Barta's bound for the XXZ model on a 13-site fragment of the face-centred cubic lattice

For 13 spins 1/2, H = Σ (−SᵢˣSⱼˣ − SᵢʸSⱼʸ + 0.5 SᵢᶻSⱼᶻ) over 22 bonds: the path 5–6–…–9, 1–2, 1–4, 2–4, 3–4, 3–7, 3–8, 4–7, 4–8, 4–9, 5–10, 6–10, 6–11, 7–10, 7–11, 10–11, 10–12, 10–13, 12–13. Bound the lowest energy E with total Sᶻ = 1/2, and the step from E to the lowest energy with Sᶻ = 3/2.

Bounds are rounded outwards (lower ones down, upper ones up) unless marked “about”, and the stars' minima are rounded down. Errors and the step's range come from the printed bounds.

Every exchange element is −1/2, though the graph has odd loops, so E ≥ min Hψ/ψ for any ψ > 0 on the 1716 configurations with 6 spins down. If a counts antiparallel bonds, ψ = 1 has Hψ/ψ = 2.75 − 0.75a. As a is at most 16 and averages 22×2×6×7/(13×12) = 154/13, −9.25 ≤ E ≤ −6.134.

Take ψ = tᵃ with t = 1.17. Exchanging an antiparallel bond's spins adds −½t^(the change in a) to the diagonal energy. The worst configuration at each a:
a | configurations | down spins of the worst | Hψ/ψ
16 | 4 | {1,4,6,8,10,12} | −1.25 − ½(2 + 4t⁻¹ + 10t⁻²) ≥ −7.612
15 | 82 | {1,3,6,9,10,12} | −1 − ½(7 + 5t⁻¹ + 3t⁻²) ≥ −7.733
14 | 258 | {1,4,6,7,8,12} | −0.75 − ½(t² + t + 8 + 4t⁻¹) ≥ −7.729
13 | 384 | {1,3,4,6,7,12} | −0.5 − ½(2t² + 2t + 8 + t⁻¹) ≥ −7.467
12 | 320 | {1,5,6,8,9,12} | −0.25 − ½(4t² + 2t + 6) ≥ −7.158
11 | 304 | {1,6,7,9,10,11} | −½(t³ + 5t² + 5) ≥ −6.724
10 | 160 | {1,3,6,7,10,11} | 0.25 − ½(2t⁴ + 3t² + 2t + 3) ≥ −6.348
9 | 106 | {1,3,4,7,8,12} | 0.5 − ½(2t⁴ + t³ + 4t² + 2) ≥ −5.913
8 | 38 | {1,3,4,7,8,11} | 0.75 − ½(t⁶ + t⁴ + t³ + 3t² + t + 1) ≥ −5.409
7 | 40 | {1,5,6,7,10,11} | 1 − ½(4t⁴ + t³ + t² + 1) ≥ −4.734
6 | 12 | {3,4,7,8,9,11} | 1.25 − ½(t⁶ + 3t⁴ + t³ + t) ≥ −4.230
5 | 6 | {1,2,3,4,7,8} | 1.5 − ½(t⁶ + 2t⁴ + t³ + t²) ≥ −3.142
3 | 2 | {1,2,3,4,8,9} | 2 − ½(t⁶ + t⁴ + t³) ≥ −1.021
So E ≥ −7.733. Raising t worsens the row a = 14, and lowering it a = 15. Numerically, those values of a hold 36% and 18% of the true state's weight.

For comparison, a star of d bonds with Sᶻ = m has its lowest level at −Δ/4 − ½√((d+1)²/4 + (Δ² − 1)m²) if |m| ≤ (d − 1)/2, where Δ = 0.5 is the zz coupling. Its polarized states, at Δd/4, lie higher. H is half the sum of the stars of 2, 3, 4 and 6 bonds around every site, with the minima −0.125 − ½√(1.5² − 0.75×0.5²), −0.125 − 4/4, −0.125 − ½√(2.5² − 0.75×0.5²) and −0.125 − ½√(3.5² − 0.75×0.5²), so E ≥ ½(−6×0.844 − 2×1.125 − 2×1.357 − 3×1.862) = −7.807.

The eigenvector certifies −6.97700 ≤ E ≤ −6.97699. Barta's and Rayleigh's bounds, each optimized, with parameters counted after symmetry and errors relative to that upper end:
  tᵃ (1 parameter): −7.730 (11%) and −6.789 (2.7%)
  a factor per bond and site (15 parameters): −7.176 (2.9%) and −6.921 (0.80%)
  + pairs at distance 2 (26 parameters, 0.2 s): −7.067 (1.3%) and −6.9752 (0.026%)
  + all pairs (30 parameters, 0.1 s): −7.066 (1.3%) and −6.9752 (0.026%)
Rayleigh's best t is about 1.314, and at its unrounded value Barta's bound is about −8.2.

With 5 spins down, such functions give [−6.681, −6.5556]. So by them alone the step lies between −6.681 + 6.9752 = 0.2942 and −6.5556 + 7.066 = 0.5104. That sector's eigenvector certifies [−6.55798, −6.55797], and the two eigenvectors narrow the difference to [0.41901, 0.41903].